C₂¹¹⁺ at a bond length of 2, lowest δu state: a moment bootstrap for the energy, and which identities to add

An electron moves around two fixed nuclei on the z axis: A, of charge 6, at z = −1, and B, of charge 6, at z = 1. Its distances are a from A and b from B. E is the lowest level with angular momentum 2 about the z axis that is odd in z. In atomic units, without the constant Coulomb energy between A and B,
  H = −∇²/2 + V, with V = −6/a − 6/b.
A large variational calculation gives E ≈ −4.10683 (computed), and the continuum for this symmetry starts at 0. The task is to prove a lower bound without a basis set.

Use the prolate spheroidal coordinates λ = (a + b)/2 and μ = (a − b)/2, and let p = λ² − μ², so that λ ≥ 1, −1 ≤ μ ≤ 1 and V = −12λ/p. The lowest state is unique and has no nodes beyond those that its symmetry forces, so it is χ times a function of λ and μ that is even in μ, where χ = (x + iy)²z. As ∇²χ = 0, ∇²(χf) = χΔf, where Δf = ∇²f + 2∇χ·∇f/χ. Then
  |∇λ|² = (λ² − 1)/p, |∇μ|² = (1 − μ²)/p, ∇λ·∇μ = 0, Δλ = 8λ/p − 2/(λp), Δμ = 2/(μp) − 8μ/p.

Let ψ be the lowest state, ⟨X⟩ the mean of X with weight |ψ|², and g = ∇ ln(ψ/χ). For any function f, ⟨f(H − E)⟩ = 0, which after integrating by parts reads
  ⟨f|g|²/2 + f(V − E) − Δf/4⟩ = 0.
For any vector field Y, integrating by parts gives
  ⟨Y·g + div Y/2⟩ = 0,
where div includes the weight |χ|², so that div(h∇v) = ∇h·∇v + hΔv. Here Y and ∇f must stay bounded near the charges, have no jumps, and grow at most like a power, so that no boundary term is left. The bootstrap keeps a few of these identities, forgets that they come from a wave function, and allows any probability distribution of the configuration and of g that satisfies them. The bound is the lowest energy of any allowed distribution. An identity that this distribution already satisfies can't improve it alone. One that it violates may not either, if other distributions tie with it. To prove a bound, add the identities with multipliers, so that f and Y become sums. Completing the square in g gives
  ⟨f(V − E) − Δf/4 + div Y/2 − |Y|²/(2f)⟩ ≤ 0, provided that f ≥ 0.
So if the function in these brackets is nowhere negative with E₀ in place of E, then (E − E₀)⟨f⟩ ≥ 0, and E ≥ E₀. “Proved” means that this was verified rigorously for all configurations by Bernstein subdivision. Proved bounds are rounded down, and the gaps and their percentages come from the bounds and E as printed. Limits are for ε → 0⁺, and a vanishing probability can still add to a mean that is large there. The distributions are rounded, so they meet even the kept identities only to within about 3% of their terms.

Each round scans a list of 26 simple identities for single additions, taking each f with its matching Y. It also looks for groups, by adding all the identities up to some degree and, if they gain, dropping the least useful in turn. It sets aside additions that gain too little, are numerically doubtful, or would bring more than 6 new identities or 17 in all. Of the rest it keeps the one with the largest estimate of ln(old gap/new gap)/(n + 1), even if another has a better bound. Here n is the number of identities added, and the gap is to the computed E. Any other additions shown are picked afterwards, and only if their bounds are worse and don't nearly tie. The tests on the distributions also come afterwards, and play no part in the choice.

Start with (1) and (2):
  (1) f = 1: ⟨|g|²⟩/2 − 12⟨λ/p⟩ − E = 0.
  (2) Y = ∇λ: ⟨∇λ·g⟩ + 4⟨λ/p⟩ − ⟨1/(λp)⟩ = 0.
With f = 1 and Y = 4∇λ, E ≥ −8 is proved, which leaves a gap of 3.9 to the computed E.
The allowed distribution with the lowest energy is about this one (computed), which no wave function has:
  probability 1 at λ = 1/ε + 1, μ = 0 (far away, in the midplane), with g = −4∇λ
  probability 2.7ε at λ = 1 + ε, μ = 1 (at B), with g = −4∇λ

Round 1. Some of the candidate identities, tested on this distribution with E = −8:
  (3) f = λ: ⟨λ|g|²⟩/2 + ⟨1/(λp)⟩/2 − 2⟨λ/p⟩ − 12⟨λ²/p⟩ − E⟨λ⟩ = 0.
    Here the left side tends to +∞.
  (4) Y = λ∇λ: ⟨λ∇λ·g⟩ + 9⟨λ²/p⟩/2 − 3⟨1/p⟩/2 = 0.
    Here the left side tends to −∞.
  (5) Y = μ∇μ: ⟨μ∇μ·g⟩ + 3⟨1/p⟩/2 − 9⟨μ²/p⟩/2 = 0.
    Here the left side is 0 + 2.03 − 6.08 ≈ −4.05.
  (6) f = μ²: ⟨μ²|g|²⟩/2 − 3⟨1/p⟩/2 + 9⟨μ²/p⟩/2 − 12⟨λμ²/p⟩ − E⟨μ²⟩ = 0.
    Here the left side is 0 − 2.0 + 6.1 − 16.2 + 0 ≈ −12.1.
  (7) Y = μ²∇λ: ⟨μ²∇λ·g⟩ + 4⟨λμ²/p⟩ − ⟨μ²/(λp)⟩ = 0.
    Here the left side is 0 + 5.40 − 1.35 ≈ 4.05.
  (8) Y = λμ∇μ: ⟨λμ∇μ·g⟩ + 3⟨λ/p⟩/2 − 9⟨λμ²/p⟩/2 = 0.
    Here the left side is 0 + 2.03 − 6.08 ≈ −4.05.
Adding identities to those kept so far would give (computed):
  (3) and (4): E ≥ −5.65
  (6) and (7): E ≥ −5.47
  (3) and (5): E ≥ −4.16
  (8): E ≥ −4.67
Keep (3) and (5). Leaving one of them out would give, for example (computed):
  (5) alone: E ≥ −4.57
  (3) alone: E ≥ −5.68
With f = 1 + 0.07λ and Y = 3.367∇λ − 1.06μ∇μ, E ≥ −4.166 is proved, which leaves a gap of 0.059.
The allowed distribution with the lowest energy is about this one (computed), which no wave function has:
  probability 0.9 at λ = 2.03, μ = 0.69 (1.3 from B), with g = −2.95∇λ + 0.64∇μ
  probability 0.1 at λ = 1, μ = 0.43 (between A and B, 0.57 from B), with g = −3.15∇λ + 0.43∇μ

Round 2. Some of the candidate identities, tested on this distribution with E = −4.166:
  (4) as above.
    Here the left side is −4.61 + 5.13 − 0.55 ≈ −0.03.
  (6) as above.
    Here the left side is 1.61 − 0.55 + 0.63 − 3.14 + 1.86 ≈ 0.41.
  (8) as above.
    Here the left side is 0.13 + 0.94 − 1.18 ≈ −0.11.
Adding identities to those kept so far would give (computed):
  (4) and (6): E ≥ −4.150
  (8): E ≥ −4.162
Keep (4) and (6). Leaving one of them out would give, for example (computed):
  (4) alone: no gain (meaning under about 1% of what is left to gain)
  (6) alone: E ≥ −4.160
With f = 1 + 0.37λ + 0.1μ² and Y = (3.761 + 0.8λ)∇λ − 1.46μ∇μ, E ≥ −4.151 is proved, which leaves a gap of 0.044.
The allowed distribution with the lowest energy is about this one (computed), which no wave function has:
  probability 0.58 at λ = 1.93, μ = 0.77 (1.2 from B), with g = −2.99∇λ + 0.63∇μ
  probability 0.33 at λ = 2.1, μ = 0 (in the midplane), with g = −3.06∇λ
  probability 0.09 at λ = 1, μ = 0.52 (between A and B, 0.48 from B), with g = −3.26∇λ + 0.54∇μ

Round 3. Some of the candidate identities, tested on this distribution with E = −4.151:
  (7) as above.
    Here the left side is −0.895 + 0.981 − 0.090 ≈ −0.004.
  (9) f = λ²: ⟨λ²|g|²⟩/2 + 3⟨1/p⟩/2 − 9⟨λ²/p⟩/2 − 12⟨λ³/p⟩ − E⟨λ²⟩ = 0.
    Here the left side is 13.7 + 0.6 − 5.1 − 25.8 + 15.4 ≈ −1.2.
  (10) Y = λ²μ∇μ: ⟨λ²μ∇μ·g⟩ + 3⟨λ²/p⟩/2 − 9⟨λ²μ²/p⟩/2 = 0.
    Here the left side is 0.16 + 1.71 − 1.99 ≈ −0.12.
  (11) f = λ³: ⟨λ³|g|²⟩/2 + 3⟨λ/p⟩ − 15⟨λ³/p⟩/2 − 12⟨λ⁴/p⟩ − E⟨λ³⟩ = 0.
    Here the left side is 27.4 + 1.9 − 16.1 − 49.8 + 30.4 ≈ −6.2.
  (12) Y = λ²∇λ: ⟨λ²∇λ·g⟩ + 5⟨λ³/p⟩ − 2⟨λ/p⟩ = 0.
    Here the left side is −9.1 + 10.7 − 1.3 ≈ 0.3.
  (8) as above.
    Here the left side is 0.10 + 0.96 − 1.10 ≈ −0.04.
Adding identities to those kept so far would give (computed):
  (7): no gain
  (10): E ≥ −4.148
  (9) and (12): no gain
  (9) and (11): E ≥ −4.120
  (8): E ≥ −4.147
Keep (9) and (11). Leaving one of them out would give, for example (computed):
  (9) alone: no gain
  (11) alone: no gain
With f = 1 + 0.607λ − 0.226λ² + 0.02μ² + 0.03λ³ and Y = (4.541 + 0.01λ)∇λ − 1.407μ∇μ, E ≥ −4.1199 is proved, which leaves a gap of 0.013.
The allowed distribution with the lowest energy is left out, because once rounded it would make an addition that gains look useless.

Round 4. Adding identities to those kept so far would give (computed):
  (12): E ≥ −4.1189
  (7): E ≥ −4.1145
Keep (7). With f = 1 + 0.4114λ − 0.194λ² + 0.11μ² + 0.025λ³ and Y = (4.2599 − 0.34λ + 0.35μ²)∇λ − 1.1001μ∇μ, E ≥ −4.1148 is proved, which leaves a gap of 0.0080.
The allowed distribution with the lowest energy is left out, because once rounded it would make an addition that gains look useless.

Round 5. Some of the candidate identities:
  (13) Y = μ³∇μ: ⟨μ³∇μ·g⟩ + 5⟨μ²/p⟩/2 − 11⟨μ⁴/p⟩/2 = 0.
Adding identities to those kept so far would give (computed):
  (13): E ≥ −4.1141
  (10): E ≥ −4.1138
  (12): E ≥ −4.1134
  (8): E ≥ −4.1131
Keep (8). With f = 1 + 0.601λ − 0.227λ² + 0.13μ² + 0.03λ³ and Y = (4.5025 − 0.02λ + 0.43μ²)∇λ + (−1.064μ − 0.15λμ)∇μ, E ≥ −4.1133 is proved, which leaves a gap of 0.0065.
One more round was tried, but did not end in a better proved bound.

With 10 identities, the gap is 0.17% of the first one, and 0.16% of the binding energy.